The saturation field of the spin-½ Heisenberg checkerboard ladder

Each cell n ∈ ℤ has spins aₙ, bₙ, cₙ and dₙ of length ½ (ħ = 1), and

H = H₀ − h Sᶻ_total, with H₀ = Σₙ [aₙ·cₙ + bₙ·dₙ + cₙ·aₙ₊₁ + dₙ·bₙ₊₁ + aₙ·bₙ + cₙ·dₙ − 0.75 (aₙ·dₙ + bₙ·cₙ)].

Bracket h_sat, the least h at which the polarized state is a ground state.

Upper bounds are rounded up, after adding a tiny safety margin.

The polarized state has ⟨H₀⟩ = 6 × 1/4 − 2 × 0.75 × 1/4 = 1.125 per cell. A magnon (one spin lowered by a step) of momentum k costs an eigenvalue of h + T, where the Hermitian matrix T has

T_aa = −1.125, T_bb = −1.125, T_cc = −1.125, T_dd = −1.125, T_ab = 0.5, T_ac = 0.5 (1 + e^(−ik)), T_ad = −0.375, T_bc = −0.375, T_bd = 0.5 (1 + e^(−ik)), T_cd = 0.5.

With u = cos k, det(h + T) = (h² − 1.25h − 0.125u + 0.125)(h² − 3.25h − 0.875u + 1.625). This is h(h − 3)(h − 1.25)(h − 0.25) at k = 0 and (h − 1)(h − 2)(h − 1.25)(h − 0.25) at k = π. Over all k, the largest root in h occurs at k = 0. Below it a magnon lowers the energy, so h_sat ≥ h₁ = 3, where det(h + T) = (7/64)(u − 1)(u − 43).

For each spin let ν = ½ − Sᶻ and β = S⁺. Then, summing the quadratic form over sites, H = const + β†(h + T)β + V, with

V = Σₙ [ν(aₙ)ν(cₙ) + ν(bₙ)ν(dₙ) + ν(cₙ)ν(aₙ₊₁) + ν(dₙ)ν(bₙ₊₁) + ν(aₙ)ν(bₙ) + ν(cₙ)ν(dₙ) − 0.75 [ν(aₙ)ν(dₙ) + ν(bₙ)ν(cₙ)]].

At h = 3, with |A|² = A†A, β†(h + T)β = Σₙ [(1/2) |a⁺ₙ + c⁺ₙ|² + (1/2) |b⁺ₙ + d⁺ₙ|² + (1/2) |c⁺ₙ + a⁺ₙ₊₁|² + (1/2) |d⁺ₙ + b⁺ₙ₊₁|² + (1/2) |a⁺ₙ + b⁺ₙ|² + (1/2) |c⁺ₙ + d⁺ₙ|² + (3/8) |a⁺ₙ − d⁺ₙ|² + (3/8) |b⁺ₙ − c⁺ₙ|²]. Magnons attract through ν(aₙ)ν(dₙ) and ν(bₙ)ν(cₙ), so h₁ might not suffice.

From above, H is the sum of the translates of

K = a₁·c₁ + b₁·d₁ + c₁·a₂ + d₁·b₂ + (1/2) (a₁·b₁ + a₂·b₂) + c₁·d₁ − (3/4) (a₁·d₁ + b₁·c₁) − h[(1/2) (aᶻ₁ + aᶻ₂ + bᶻ₁ + bᶻ₂) + cᶻ₁ + dᶻ₁],

whose polarized state lies below all its states with 1, 2, 3 and 4 magnons beyond h ≈ 3.00000, 2.581, 2.101 and 1.437 respectively (no larger number needs more than the highest of these), so h_sat ≤ 3.00001.

So 3 ≤ h_sat ≤ 3.00001, which is within 0.00001 of h₁.

With coupling g on aₙ·dₙ + bₙ·cₙ, the cluster a₁…d₂ confirms each h₁ as h_sat to 0.00001:

g | h₁ | reached at
each of −0.375, −1.125, −1.5, −2.25 and −3 | 3 | k = 0